Lowest level of a polyomino of 13 squares with free and repulsive walls

· · A B C D
E F G H I ·
J K L M · ·

In the union of these 13 unit squares, a particle has the energy ∫|∇ψ|² + ∮αψ², so that ∂ψ/∂n + αψ = 0 on the boundary. Here α = 1 along the left of A and the right of I; and α = 0 (free, or Neumann) on every other wall. Bound the lowest eigenvalue λ, in the continuum. Also bound s = ∫ψ² over the walls with α = 1, for the normalized ground state.

Bounds are rounded outwards (lower ones down, upper ones up). Gaps and the bounds on s come from the printed numbers.

A constant ψ gives λ ≤ (1×2)/13 = 2/13. Along a straight run of squares, the energy per unit probability is at least the lowest level of an interval with the same length and end coefficients.

direction | runs | length | α at the ends | level ≥
along x | ABCD | 4 | 0, 1 | 0.0999
along x | EFGHI | 5 | 0, 1 | 0.0690
along x | JKLM | 4 | 0, 0 | 0
along y | AGL, BHM | 3 | 0, 0 | 0
along y | CI, EJ, FK | 2 | 0, 0 | 0
along y | D | 1 | 0, 0 | 0

No square's two runs are cheaper than J's, so slicing gives only λ ≥ 0.

From above, try a piecewise bilinear ψ with these corner values:

 ·  ·  6 11 11 11 10
18 17 12 12 11  9 10
18 17 16 14 12  6  ·
18 18 16 15 14  ·  ·

Summed over A to M, ∫|∇ψ|² = (136 + 4 + 16 + 10 + 6 + 94 + 64 + 28 + 118 + 4 + 16 + 16 + 28)/6 = 90 and ∫ψ² = (3844 + 4558 + 3976 + 3604 + 11028 + 8692 + 6592 + 5416 + 3304 + 11344 + 10108 + 8380 + 6820)/36 = 14611/6. The integral of ψ² is 141 where α = 1. So λ ≤ 1386/14611 ≤ 0.09487.

Hersch's method gives each shared edge its own number p, and adds p∫ψ² over that edge to the energy on one side and −p∫ψ² on the other, which changes nothing in total. Each square then separates into intervals with these Robin coefficients at their ends (α at walls), and λ is at least the lowest square's level. The table gives each interval's two coefficients and its ground state, with rounded constants and coordinates measured within the square, and adds up the exact levels, each rounded down.

square | x ends: ground state | y ends: ground state | level ≥
A | (1, −0.069): cos(0.807x − 0.89) | (−0.485, 0): cosh(0.758(1−y)) | 0.6507 − 0.5746 = 0.0761
B | (0.069, 0.086): cos(0.391x − 0.17) | (−0.075, 0): cosh(0.277(1−y)) | 0.1529 − 0.0770 = 0.0759
C | (−0.086, −0.078): cosh(0.408(1−x) − 0.19) | (0.264, 0): cos(0.492(1−y)) | −0.1663 + 0.2423 = 0.0760
D | (0.078, 0): cos(0.276(1−x)) | (0, 0): 1 | 0.0760
E | (0, 0.085): cos(0.287x) | (−0.007, 0): cosh(0.0838(1−y)) | 0.0826 − 0.0071 = 0.0755
F | (−0.085, 0.244): cos(0.362x + 0.23) | (−0.054, 0): cosh(0.234(1−y)) | 0.1312 − 0.0550 = 0.0762
G | (−0.244, 0.029): cosh(0.489(1−x) + 0.059) | (−0.086, 0.485): cos(0.561y + 0.15) | −0.2390 + 0.3145 = 0.0755
H | (−0.029, 0.272): cos(0.466x + 0.062) | (−0.196, 0.075): cosh(0.376(1−y) + 0.20) | 0.2172 − 0.1414 = 0.0758
I | (−0.272, 1): sin(0.604(1−x) + 0.54) | (0, −0.264): cosh(0.538y) | 0.3651 − 0.2890 = 0.0761
J | (0, 0.071): cos(0.263x) | (0, 0.007): cos(0.0836y) | 0.0693 + 0.0069 = 0.0762
K | (−0.071, 0.101): cos(0.150x + 0.44) | (0, 0.054): cos(0.230y) | 0.0226 + 0.0530 = 0.0756
L | (−0.101, 0.104): sinh(0.0866(1−x) + 1.2) | (0, 0.086): cos(0.289y) | −0.0075 + 0.0835 = 0.0760
M | (−0.104, 0): cosh(0.328(1−x)) | (0, 0.196): cos(0.429y) | −0.1078 + 0.1838 = 0.0760

Hence λ ≥ 0.0755, set by E and G. Subdividing tightens this. Each row below uses the optimal p on its grid for the lower bound, and Rayleigh–Ritz with piecewise biquadratic functions for the upper one. Graded parts grow as 1:3:5:… from both ends.

parts per side | numbers p | functions | lower | upper | gap/upper | time
1 | 17 | 71 | 0.0759 | 0.0858 | 12% | 7 ms
2 equal | 86 | 245 | 0.0803 | 0.0847 | 5.2% | 20 ms
4 graded | 380 | 905 | 0.0827 | 0.0840 | 1.5% | 40 ms
8 graded | 1592 | 3473 | 0.08354 | 0.08387 | 0.39% | 0.1 s
16 graded | 6512 | 13601 | 0.083764 | 0.083848 | 0.10% | 0.7 s

If α = 1 is changed to β, the old ground state shows that the new level is at most 0.083848 + (β − 1)s.

β | lower | upper | hence
0.5 | 0.054577 | 0.054635 | s ≤ 0.0586
0.9 | 0.07905 | 0.07919 | s ≤ 0.0480
1.1 | 0.08792 | 0.08809 | s ≥ 0.0407
1.5 | 0.10149 | 0.10173 | s ≥ 0.0352

The best biquadratic trial state has s = 0.0444, with 56.9% along the left of A and 43.1% along the right of I.